The best order of 5 unequal parallel dipoles in a linear harmonic trap

5 classical particles move on the x axis: 3 of kind A (moment q = 1, trap energy 0.5x²), 1 of kind B (moment q = 3, trap energy 0.5x²) and 1 of kind C (moment q = 6, trap energy 0.5x²). A pair at distance r adds qq′/r³. Find the order in the ground state, and enclose its energy E₀.

Bounds, including the cost of other orders, are rounded outwards (lower ones down, upper ones up), and the closest rival's energy down and its slack up. Percentages come from the printed bounds.

Clusters first. Write each trap energy as kx²/2. The k total 5, so Lagrange's identity bounds the trap energy below by Σ_pairs kk′r²/10, and each pair can be minimized alone.
pair | number | energy | best r | minimum
AA | 3 | (1/10)r² + 1/r³ | 1.719 | 0.4924
AB | 3 | (1/10)r² + 3/r³ | 2.141 | 0.7641
AC | 3 | (1/10)r² + 6/r³ | 2.46 | 1.0082
BC | 1 | (1/10)r² + 18/r³ | 3.064 | 1.5646
So E₀ ≥ 8.35. The sum of a triple's three such pair energies has the minimum (certified as below) AAA 1.950 (×1), AAB 2.513 (×3), AAC 3.012 (×3), BAC 3.751 (×3). Each pair lies in 3 triples, and dividing the total by 3 gives E₀ ≥ 9.92. The 5 clusters of 4, divided by 3, give 11.40.

In a fixed order each pair energy is convex in x′ − x, so it lies above its tangent at trial positions, a constant force 3qq′/r⁴. The particles then decouple. With G the net force on one from the others, minimizing kx²/2 − Gx gives E ≥ E_trial − Σ (kx − G)²/(2k) for that whole order. Take BAAAC at −2.5, −1.06, −0.05, 0.96, 2.66. For each later particle, a row gives the distance, the pair energy and the force on that particle.
B₁ | 1.44, 1.0047, 2.093 | 2.45, 0.204, 0.25 | 3.46, 0.0724, 0.063 | 5.16, 0.131, 0.076
A₂ | 1.01, 0.9706, 2.883 | 2.02, 0.1213, 0.18 | 3.72, 0.1166, 0.094
A₃ | 1.01, 0.9706, 2.883 | 2.71, 0.3015, 0.334
A₄ | 1.7, 1.2212, 2.155
particle | G | kx | slack
B₁ | −2.482 | −2.5 | 0.00016
A₂ | −1.064 | −1.06 | 8.0×10⁻⁶
A₃ | −0.084 | −0.05 | 0.00058
A₄ | 0.971 | 0.96 | 6.1×10⁻⁵
C₅ | 2.659 | 2.66 | 5.0×10⁻⁷
The rows' pair energies sum to 1.4121 + 1.2085 + 1.2721 + 1.2212, and the trap adds 7.6867. The minimum for BAAAC is therefore in [12.7997, 12.8006].

trial for BAAAC | lower | upper | gap/E₀
equal spacing 1.3 from −2.6, matched to the equilibrium | −22 | 15 | 289%
equilibrium rounded to 0.1 | 11.86 | 12.86 | 7.8%
equilibrium rounded to 0.01 | 12.79975 | 12.80056 | 0.0063%
equilibrium rounded to 0.001 | 12.80019 | 12.80051 | 0.0025%
Measured from the final upper bound, the cluster bounds leave 35%, 23% and 11%.

The closest rival, ABAAC, taken at −2.62, −1.24, 0.05, 1.06, 2.75, has the unbalanced forces 0.041, −0.063, 0.037, −0.046, 0.03, so it can't go below its energy less its slack, 14.244 − 0.006 = 14.238. Certifying all 10 orders (up to reflection) at their equilibria, in interval arithmetic, took 0.01 s.
rank | order | spacings | E, at least
1 | BAAAC | 1.44, 1.01, 1.01, 1.70 | 12.80050
2 | ABAAC | 1.37, 1.29, 1.01, 1.69 | 14.24
3 | AABAC | 1.09, 1.27, 1.29, 1.71 | 14.80
4 | AAABC | 1.09, 0.99, 1.28, 2.09 | 14.81
5 | ACAAB | 1.59, 1.51, 1.00, 1.43 | 15.46
6 | AAACB | 1.08, 0.99, 1.50, 2.05 | 16.10
7 | AACAB | 1.08, 1.48, 1.51, 1.44 | 16.40
8 | ABACA | 1.36, 1.29, 1.52, 1.58 | 17.09
9 | AABCA | 1.07, 1.25, 1.88, 1.56 | 18.09
10 | AACBA | 1.07, 1.47, 1.87, 1.34 | 18.47
The first equilibrium's energy is at most 12.80051. So 12.80050 ≤ E₀ ≤ 12.80051, and the ground state is BAAAC. Any inequivalent order costs at least 1.4 more, about 11% of E₀.